Temple and Lehmann bounds for a harmonic trap with a Gaussian dimple in the s wave

In the continuum in three dimensions, H = −½∇² + V(r) (ħ = 1, unit mass), with V(r) = r²/2 − 5e^(−0.5r²). Bound the lowest level E with ℓ = 0, using N-term polynomials in r times r e^(−1.75r) or in r² times r e^(−r²) as reduced radial functions. Errors are relative to the kinetic energy.

Bounds are rounded outwards (lower ones down, upper ones up), and Temple's parameter ρ is rounded down. Errors and the gap come from the printed numbers; errors marked "under" are worst cases, rounded up.

Temple's bound, E ≥ ⟨H⟩ − σ²/(ρ − ⟨H⟩) with σ² = ⟨H²⟩ − ⟨H⟩², follows from (H − E)(H − ρ) ≥ 0. It needs a ρ above ⟨H⟩ and no higher than the rest of this sector's spectrum. Interval arithmetic shows V ≥ 5.0252 − 10.03192938 sech²(0.54r). That Pöschl–Teller potential, a constant plus ½[α²s(s − 1)/sinh²(αr) − α²b(b + 1) sech²(αr)] with α = 0.54, s = 1 and b = 7.81, adds ½[−α²(b − s − 2n)²] to that constant for n nodes. It therefore has its second level at 5.0252 + ½[−(0.54·4.81)²] ≈ 1.652, so take ρ = 1.6. For reference, node counting gives −1.70955069 < E < −1.70955067, with a kinetic energy near 1.46. The tables give the N-term Ritz upper bound, that state's variance and Temple bound, and Lehmann's lower bound. Brackets give errors from the middle of the node count's interval.

For u = r e^(−1.75r), Hu/u = 1.75/r − 1.53125 + 0.5r² − 5e^(−0.5r²). ⟨1/r⟩ = 7/4 = 1.75, ⟨r²⟩ = 48/49 ≈ 0.979592 and ⟨e^(−0.5r²)⟩ ≈ 0.686492, so ⟨H⟩ ≈ −1.41141. The square is 3.0625/r² − 5.359375/r + 2.3447265625 + 1.75r − 1.53125r² + 0.25r⁴ − 17.5e^(−0.5r²)/r + 15.3125e^(−0.5r²) − 5r²e^(−0.5r²) + 25e^(−r²), so ⟨H²⟩ ≈ 18.7578 − 9.3789 + 2.3447 + 1.5000 − 1.5000 + 0.5998 − 25.1403 + 10.5119 − 2.0644 + 13.2428 ≈ 8.873 and σ² ≈ 6.881. Temple subtracts 6.881/3.011 ≈ 2.285.
With u normalized and ru added, the matrices of 1, H and H² are S ≈ [[1, 0.857143], [0.857143, 0.979592]], H ≈ [[−1.41141, −1.21506], [−1.21506, −0.364948]] and G ≈ [[8.87338, −0.0377697], [−0.0377697, 5.31251]]. From the unrounded entries, Ritz's equation is λ² − 1.36954λ − 3.92519 ≈ 0. Lehmann's bound, the best Temple bound in the span, is the root below ρ of det(G − ρH − λ(H − ρS)), here λ² − 33.7610λ − 71.1883 ≈ 0.
N | Ritz | its σ² | its Temple bound | Lehmann
1 | −1.41 (21%) | 6.88 | −3.70 (136%) | −3.70 (136%)
2 | −1.41 (21%) | 6.803 | −3.68 (135%) | −2.00 (20%)
3 | −1.624 (5.9%) | 0.902 | −1.91 (14%) | −1.751 (2.8%)
4 | −1.697 (0.86%) | 0.553 | −1.87 (11%) | −1.746 (2.5%)
6 | −1.7027 (0.47%) | 0.390 | −1.83 (8.2%) | −1.7165 (0.48%)
8 | −1.70919 (0.025%) | 0.0191 | −1.7150 (0.37%) | −1.7114 (0.13%)
At N = 8 (1.3 s), the Ritz state's innermost 1% of probability carries 56% of σ², and its outermost 1% carries 29%.

For u = r e^(−r²), Hu/u = 3 − 1.5r² − 5e^(−0.5r²). ⟨r²⟩ = 3/4 = 0.75 and ⟨e^(−0.5r²)⟩ = 8√5/25 ≈ 0.7155418, so ⟨H⟩ ≈ −1.702709. The square is 9 − 9r² + 2.25r⁴ − 30e^(−0.5r²) + 15r²e^(−0.5r²) + 25e^(−r²), so ⟨H²⟩ ≈ 9.0000000 − 6.7500000 + 2.1093750 − 21.4662526 + 6.4398758 + 13.6082763 ≈ 2.941275 and σ² ≈ 0.04206. Temple subtracts 0.04206/3.303 ≈ 0.01273.
Adding r²u gives S ≈ [[1, 0.75], [0.75, 0.9375]], H ≈ [[−1.70271, −1.30288], [−1.30288, −0.295063]] and G ≈ [[2.94127, 2.26479], [2.26479, 3.24048]]. From the unrounded entries, Ritz's equation is λ² − 0.1678951λ − 3.186875 ≈ 0. Lehmann's is λ² − 1.964492λ − 6.303429 ≈ 0.
N | Ritz | its σ² | its Temple bound | Lehmann
1 | −1.7027 (0.47%) | 0.0421 | −1.7155 (0.41%) | −1.7155 (0.41%)
2 | −1.7032 (0.43%) | 0.0428 | −1.7162 (0.46%) | −1.7138 (0.29%)
3 | −1.709505 (0.0031%) | 0.000511 | −1.70966 (0.0075%) | −1.70966 (0.0075%)
4 | −1.709507 (0.0030%) | 0.000534 | −1.70967 (0.0082%) | −1.709641 (0.0062%)
6 | −1.70955026 (0.000029%) | 7.48×10⁻⁶ | −1.7095526 (0.00013%) | −1.7095524 (0.00012%)
8 | −1.709550674 (under 2×10⁻⁶%) | 1.30×10⁻⁷ | −1.709550714 (under 4×10⁻⁶%) | −1.709550711 (under 3×10⁻⁶%)
At N = 8 (90 ms), the Ritz state's innermost 1% of probability carries 5% of σ², and its outermost 1% carries 46%.

With ρ = 1.6, the tables give at best −1.709550711 ≤ E ≤ −1.709550674, a gap of 2.5×10⁻⁶%.